Bounds from closed walks for the Hubbard model on the square lattice of staggered dimers at n = 1

Spin-½ electrons move on an infinite two-dimensional lattice with sites A and B in each cell. Each cell's bonds, with the far end's cell offset in brackets, are of three types:
  α (dimers): A–B, with t = 1
  β (between dimers): B–A(1,0), B–A(0,1), with t = 0.8
  γ (between dimers): B–A(1,1), with t = 0.8
Each site has four bonds.

  H = −Σ_bonds t T_ij + Σ_sites U d_i,

with T_ij = Σ_σ (c†_iσ c_jσ + h.c.), n_i = n_i↑ + n_i↓ and d_i = n_i↑ n_i↓. Here U = 4. There is n = 1 electron per site, and e is the ground-state energy per site. What do closed walks prove about e and ⟨d⟩?

Bounds are rounded outwards (lower ones down, upper ones up). Gaps come from the printed bounds.

The Langer–Mattis bound. The lattice is bipartite, with A on one side and B on the other, so averaging over particle–hole conjugation makes every ⟨n_iσ⟩ = ½. Then b_iσ = (2n_i,−σ − 1)c_iσ has {b, b†} = 1 and ⟨{c, b†}⟩ = 0, so c and b obey Pauli's principle as two orbitals would. Since d = (c†b + b†c)/4 + n_σ/2, H is quadratic in them apart from U/4 per site, and a level ε of the hopping matrix gives the block [[ε, 0.5], [0.5, 0]] for each spin. Filling the negative levels gives
  e ≥ 1 − avg √(ε² + 1),
where avg is the mean over that matrix's spectrum. The Fermi sea in a staggered magnetic field ±Δ has ⟨d_i⟩ = ¼ − m_i², m_i being its staggered shift of ⟨n_i↑⟩. With |U|m² ≥ 2Δm − Δ²/|U|,
  e ≤ 1 + Δ²/4 − avg √(ε² + Δ²).

At wave vector k the levels solve ε² − 2.92 − 2.88 cos k₁ − 2.88 cos k₂ − 1.6 cos(k₁ + k₂) − 1.28 cos(k₁ − k₂) = 0. Let w count the walks of j steps to each site, weighted by the product of their t. Then Σw², averaged over the start, is M_2j = avg ε^2j.
  From A (and likewise B), by j:
    1: 1 on B; 0.8 on B(−1,−1), B(−1,0), B(0,−1). Σw² = 2.92.
    2: 2.92 on A; 1.44 on A(−1,0), A(0,−1), A(0,1), A(1,0); 0.8 on A(−1,−1), A(1,1); 0.64 on A(−1,1), A(1,−1). Σw² = 18.92.
    3: 5.864 on B; 5.44 on B(−1,−1), B(−1,0), B(0,−1); 2.08 on B(0,1), B(1,0); 1.792 on B(−2,−1), B(−1,−2), B(−1,1), B(1,−1); 1.664 on B(−2,0), B(0,−2); 0.8 on B(1,1); 0.64 on B(−2,−2); 0.512 on B(−2,1), B(1,−2). Σw² ≈ 151.78.
    4: 18.92 on A; 12.5568 on 4 sites; 8.8192 on A(−1,−1), A(1,1); 7.8848 on A(−1,1), A(1,−1); 3.0976 on 4 sites; 2.304 on 4 sites; 1.8432 on 4 sites; 0.64 on A(−2,−2), A(2,2); 0.4096 on A(−2,2), A(2,−2). Σw² ≈ 1342.9.
Carried on to j = 6, this gives M_2 = 2.92, M_4 = 18.92, M_6 ≈ 151.78, M_8 ≈ 1342.9, M_10 ≈ 12572 and M_12 ≈ 122110. Numbers marked ≈ are rounded from exact fractions, which the later steps use.

In x = ε², the square root has negative even derivatives and positive odd ones. So Gauss's quadrature overestimates its mean, and Radau's, with an extra node at x = 0, underestimates it.
  One Gauss node, at M_2: e ≥ 1 − √(2.92 + 1) ≥ −0.9799.
  One Radau node, at M_4/M_2 = 473/73 with weight M_2²/M_4 ≈ 0.45066, and Δ = 1.6: 1 + 0.64 − (0.54934) × 1.6 − (0.45066)√(473/73 + 2.56) gives e ≤ −0.5938.
More nodes are zeros of the orthogonal polynomials P_(j+1) = εP_j − a_j P_(j−1), with a_j = 2.92, 6496/1825, ≈2.8080, ≈3.0297, ≈2.8894, ≈2.9064. An equation with ≈ has rounded coefficients, and the nodes solve the exact one. Each sum is of weight × square root, and its bound is certified from unrounded values.
  Gauss, to M_6: x² − 9.2875x + 8.1995 ≈ 0 at 0.98794 and 8.29955; 0.73575 × 1.40994 + 0.26425 × 3.04952 ≈ 1.84320, so e ≥ −0.8432.
  Radau, to M_8, Δ = 1.5: x² − 12.317x + 27.83 ≈ 0 at 2.98084 and 9.33632; 0.38749 × 1.50000 + 0.44034 × 2.28710 + 0.17217 × 3.40387 ≈ 2.17438, so e ≤ −0.6118.
  Gauss, to M_10: x³ − 15.207x² + 54.665x − 23.691 ≈ 0 at 0.50088, 4.75190 and 9.95373; 0.57930 × 1.22510 + 0.29945 × 2.39831 + 0.12125 × 3.30964 ≈ 1.82917, so e ≥ −0.8292.
  Radau, to M_12, Δ = 1.49: x³ − 18.113x² + 90.464x − 104.58 ≈ 0 at 1.65341, 6.11327 and 10.34626; 0.29971 × 1.49000 + 0.39081 × 1.96812 + 0.21927 × 2.88676 + 0.09021 × 3.54491 ≈ 2.16850, so e ≤ −0.6134.
Walks of 16 steps give −0.8269 ≤ e ≤ −0.6136, and of 24 or 32 steps give −0.8264 ≤ e ≤ −0.6136, in <0.1 s. By Radau's rule the lower formula is at most −0.8263.

Anderson's bound instead spreads one cell of H − μN over equivalent terms of an operator h on the sites A00 B00 A01 B01 A10 A11, numbered from 1, and takes its lowest level over all particle numbers. Sites are named by position, so B10 is site B of cell (1,0). The best weights, at μ = 2, round to
  h = −0.77 T_12 − 0.23 T_34 − 0.84 T_23 − 0.58 T_25 − 0.18 T_46 − 0.8 T_26 + 0.36 d_1 + 6.26 d_2 + 0.63 d_3 + 0.68 d_4 − 0.08 d_5 + 0.15 d_6 − 0.18 n_1 − 3.13 n_2 − 0.32 n_3 − 0.34 n_4 + 0.04 n_5 − 0.07 n_6.
With 0, 1, 2, … electrons the lowest levels are about 0.00, −3.76, −5.17, −5.61, −5.87, −5.942, −5.941, −5.942, −5.86, −5.60, −5.17, −3.76, 0.00. The proved minimum gives e ≥ [−5.9419 + 2 × 2]/2 ≥ −0.9710. A separate certificate, not shown, has less rounded coefficients, and its own minimum over all particle numbers gives −0.9705.
Below, U varies, and the best bounds' gap is relative to |upper bound|.
U | Langer–Mattis | cluster | upper bound | gap
1 | −1.1990 | −1.4770 | −1.1465 | 4.6%
2 | −1.0452 | −1.2801 | −0.9211 | 13%
4 | −0.8264 | −0.9705 | −0.6136 | 35%
8 | −0.5677 | −0.5872 | −0.3465 | 64%
16 | −0.3351 | −0.2843 | −0.1799 | 58%
The cluster is better at U = 16. At large U the two formulas tend to −5.84/|U| and −2.92/|U|.

Thus, at U = 4, −0.8264 ≤ e ≤ −0.6136. The lower bound comes from walks of 32 steps, by a separate certificate that is not shown. Since e is concave in U with slope ⟨d⟩, the chord to U = 16 gives ⟨d⟩ ≥ (−0.2843 + 0.6136)/12 ≥ 0.027, and that to U = 1 gives ⟨d⟩ ≤ (−0.6136 + 1.1990)/3 ≤ 0.196. Uncertified, the lower formula's slope is 0.089, and a mean-field state with about the energy of the upper bound has 0.111.